Bottom of the lowest band, from local energies, in a hexagonal lattice with plane group p31m

A particle in the infinite continuum has H = −∇² + V, where

V = −2 C₁ + 0.8 C₂ − 0.8 C₃ − 0.6 C₄
C₁ = cos x + cos y + cos(x − y)
C₂ = cos(2x − y) + cos(x − 2y) + cos(x + y)
C₃ = sin(2x − y) − sin(x − 2y) − sin(x + y)
C₄ = cos(3x − 2y) + cos(3x − y) + cos(2x − 3y) + cos(2x + y) + cos(x − 3y) + cos(x + 2y)

The coordinates are the phases bᵢ·r of the cell's reciprocal basis, so ∇² = ∂x² + ∂x∂y + ∂y², with energies in units of ħ²b₁²/2m. Reciprocal vectors G = (h, j) have integer entries, and |G|² = h² + hj + j². Bound the least energy E₀, which is measured from V's mean.

Bounds are rounded outwards (lower ones down, upper ones up). Percentages come from the printed numbers.

Term by term V ≥ −(2×3 + 0.8×3 + 0.8×3 + 0.6×6) = −14.4, and subdividing the cell proves V ≥ v = −7.21. To improve on E₀ ≥ −7.21, write H = (∇ + ∇S)†·(∇ + ∇S) + ε, with S real and periodic. Here ε = V + ∇²S − |∇S|² is the local energy of exp(−S). The first term is nonnegative and annihilates exp(−S), so min ε ≤ E₀ ≤ max ε (Barta).

Build S from C₁, C₂, C₃ and C₄. Each symmetrized wave C below has −∇²C = tC, so its coefficient in ∇Cᵢ·∇Cⱼ is that in CᵢCⱼ times (tᵢ + tⱼ − t)/2.

wave | t | size at most
C₁ | 1 | 3
C₂ | 3 | 3
C₃ | 3 | 3
C₄ | 7 | 6
C₅ = cos 2x + cos 2y + cos(2x − 2y) | 4 | 3
C₆ = sin(3x − 2y) + sin(3x − y) − sin(2x − 3y) − sin(2x + y) − sin(x − 3y) − sin(x + 2y) | 7 | 6
C₇ = cos 3x + cos 3y + cos(3x − 3y) | 9 | 3
C₈ = cos(4x − 2y) + cos(2x − 4y) + cos(2x + 2y) | 12 | 3
C₉ = sin(4x − 2y) − sin(2x − 4y) − sin(2x + 2y) | 12 | 3
C₁₀ = cos(4x − 3y) + cos(4x − y) + cos(3x − 4y) + cos(3x + y) + cos(x − 4y) + cos(x + 3y) | 13 | 6
C₁₁ = sin(4x − 3y) + sin(4x − y) − sin(3x − 4y) − sin(3x + y) − sin(x − 4y) − sin(x + 3y) | 13 | 6
C₁₂ = cos 4x + cos 4y + cos(4x − 4y) | 16 | 3
C₁₃ = cos(5x − 3y) + cos(5x − 2y) + cos(3x − 5y) + cos(3x + 2y) + cos(2x − 5y) + cos(2x + 3y) | 19 | 6
C₁₄ = sin(5x − 3y) + sin(5x − 2y) − sin(3x − 5y) − sin(3x + 2y) − sin(2x − 5y) − sin(2x + 3y) | 19 | 6
C₁₅ = cos(5x − 4y) + cos(5x − y) + cos(4x − 5y) + cos(4x + y) + cos(x − 5y) + cos(x + 4y) | 21 | 6
C₁₆ = cos 5x + cos 5y + cos(5x − 5y) | 25 | 3
C₁₇ = cos(6x − 3y) + cos(3x − 6y) + cos(3x + 3y) | 27 | 3
C₁₈ = cos(6x − 4y) + cos(6x − 2y) + cos(4x − 6y) + cos(4x + 2y) + cos(2x − 6y) + cos(2x + 4y) | 28 | 6

C₁² = 3/2 + C₁ + C₂ + (1/2) C₅, so |∇C₁|² = 3/2 + (1/2) C₁ − (1/2) C₂ − (1/2) C₅
C₁C₂ = C₁ + C₅ + (1/2) C₄, so ∇C₁·∇C₂ = (3/2) C₁ − (3/4) C₄
C₁C₃ = (1/2) C₆, so ∇C₁·∇C₃ = −(3/4) C₆
C₁C₄ = C₂ + C₅ + (1/2) C₄ + C₇ + C₈ + (1/2) C₁₀, so ∇C₁·∇C₄ = (5/2) C₂ + 2 C₅ + (1/4) C₄ − (1/2) C₇ − 2 C₈ − (5/4) C₁₀
C₂² = 3/2 + C₂ + C₇ + (1/2) C₈, so |∇C₂|² = 9/2 + (3/2) C₂ − (3/2) C₇ − (3/2) C₈
C₂C₃ = −C₃ + (1/2) C₉, so ∇C₂·∇C₃ = −(3/2) C₃ − (3/2) C₉
C₂C₄ = C₁ + C₅ + (1/2) C₄ + (1/2) C₁₀ + C₁₂ + (1/2) C₁₃, so ∇C₂·∇C₄ = (9/2) C₁ + 3 C₅ + (3/4) C₄ − (3/4) C₁₀ − 3 C₁₂ − (9/4) C₁₃
C₃² = 3/2 − C₂ + C₇ − (1/2) C₈, so |∇C₃|² = 9/2 − (3/2) C₂ − (3/2) C₇ + (3/2) C₈
C₃C₄ = −(1/2) C₆ − (1/2) C₁₁ + (1/2) C₁₄, so ∇C₃·∇C₄ = −(3/4) C₆ + (3/4) C₁₁ − (9/4) C₁₄
C₄² = 3 + C₁ + C₂ + C₄ + C₈ + C₁₂ + C₁₅ + C₁₆ + C₁₇ + (1/2) C₁₈, so |∇C₄|² = 21 + (13/2) C₁ + (11/2) C₂ + (7/2) C₄ + C₈ − C₁₂ − (7/2) C₁₅ − (11/2) C₁₆ − (13/2) C₁₇ − (7/2) C₁₈

For S = s₁C₁ + s₂C₂ + s₃C₃ + s₄C₄, ε has mean −1.5 s₁² − 4.5 s₂² − 4.5 s₃² − 21 s₄², and its terms include C₁ times −2 − s₁ − 0.5 s₁² − 3 s₁s₂ − 9 s₂s₄ − 6.5 s₄², C₂ times 0.8 − 3 s₂ + 0.5 s₁² − 5 s₁s₄ − 1.5 s₂² + 1.5 s₃² − 5.5 s₄², C₃ times −0.8 − 3 s₃ + 3 s₂s₃ and C₄ times −0.6 − 7 s₄ + 1.5 s₁s₂ − 0.5 s₁s₄ − 1.5 s₂s₄ − 3.5 s₄².

The coefficients −2, 4/15, −4/15 and −3/35 would make ∇²S cancel V. Tuned for a term-by-term estimate, S = −0.2 C₁ + 0.2 C₂ − 0.004 C₃ − 0.096 C₄ gives
ε = −0.433608 − 1.587104 C₁ + 0.013336 C₂ − 0.7904 C₃ − 0.001056 C₄ + 0.0584 C₅ + 0.001776 C₆ + 0.079224 C₇ + 0.12756 C₈ − 0.0024 C₉ + 0.0192 C₁₀ − 0.000576 C₁₁ − 0.105984 C₁₂ − 0.0864 C₁₃ + 0.001728 C₁₄ + 0.032256 C₁₅ + 0.050688 C₁₆ + 0.059904 C₁₇ + 0.032256 C₁₈.
The waves add up to at most 9.677 in size, so E₀ ≥ −10.12, which is no better than v.

Tuned for the true minimum, S = −0.65 C₁ − 0.1 C₂ − 0.15 C₃ − 0.018 C₄ gives
ε = −0.786804 − 1.774556 C₁ + 1.269718 C₂ − 0.305 C₃ − 0.386184 C₄ + 0.15365 C₅ + 0.1503 C₆ + 0.06045 C₇ + 0.027726 C₈ + 0.045 C₉ + 0.03195 C₁₀ − 0.00405 C₁₁ + 0.011124 C₁₂ + 0.0081 C₁₃ + 0.01215 C₁₄ + 0.001134 C₁₅ + 0.001782 C₁₆ + 0.002106 C₁₇ + 0.001134 C₁₈.
At (0, 0), ε ≈ −3.59, and subdivision proves −3.61 ≤ ε ≤ 6.8 everywhere.

Since min ε is concave in S, it can be maximized numerically, and then proved by subdivision. The listed waves join S in order of their terms' sizes in the last ε above. The shortfall is measured from the upper end of −3.33870 ≤ E₀ ≤ −3.33869, which Ritz's method and a Schur complement give in 468 fully symmetric functions (the ground state is positive, so it has that symmetry).

waves in S | rounded coefficients of C₁, C₂, C₃, C₄ | E₀ ≥ | relative shortfall | time
C₁, C₂, C₃ and C₄ | −0.64, −0.10, −0.15, −0.018 | −3.596 | 7.7% | 48 ms
+ C₅, C₆ | −0.68, −0.11, −0.18, −0.026 | −3.438 | 3.0% | 56 ms
+ C₇, C₉, C₁₀ | −0.97, 0.020, −0.17, −0.050 | −3.359 | 0.61% | 0.2 s
+ C₈, C₁₁, C₁₂, C₁₃, C₁₄ | −1.1, 0.15, −0.17, −0.08 | −3.3469 | 0.25% | 1.1 s
+ C₁₅, C₁₆, C₁₇, C₁₈ | −1.1, 0.17, −0.18, −0.08 | −3.3444 | 0.17% | 2.7 s

Add one wave to C₁, C₂, C₃ and C₄ and optimize again, for six of the 14 others. C₅ with a rounded coefficient of −0.067 gives E₀ ≥ −3.565 (removing 12% of the shortfall), C₆ with 0.016 gives −3.450 (57%), C₇ with −0.014 gives −3.588 (3.1%), C₈ with 0.023 gives −3.470 (49%), C₉ with 0.0089 gives −3.457 (54%) and C₁₀ with 0.011 gives −3.504 (36%).

Second-order perturbation theory gives −2²×(3/2)/1 − 0.8²×(3/2)/3 − 0.8²×(3/2)/3 − 0.6²×3/7 ≈ −6.7943, which is provably too low, by about 104% of |E₀|.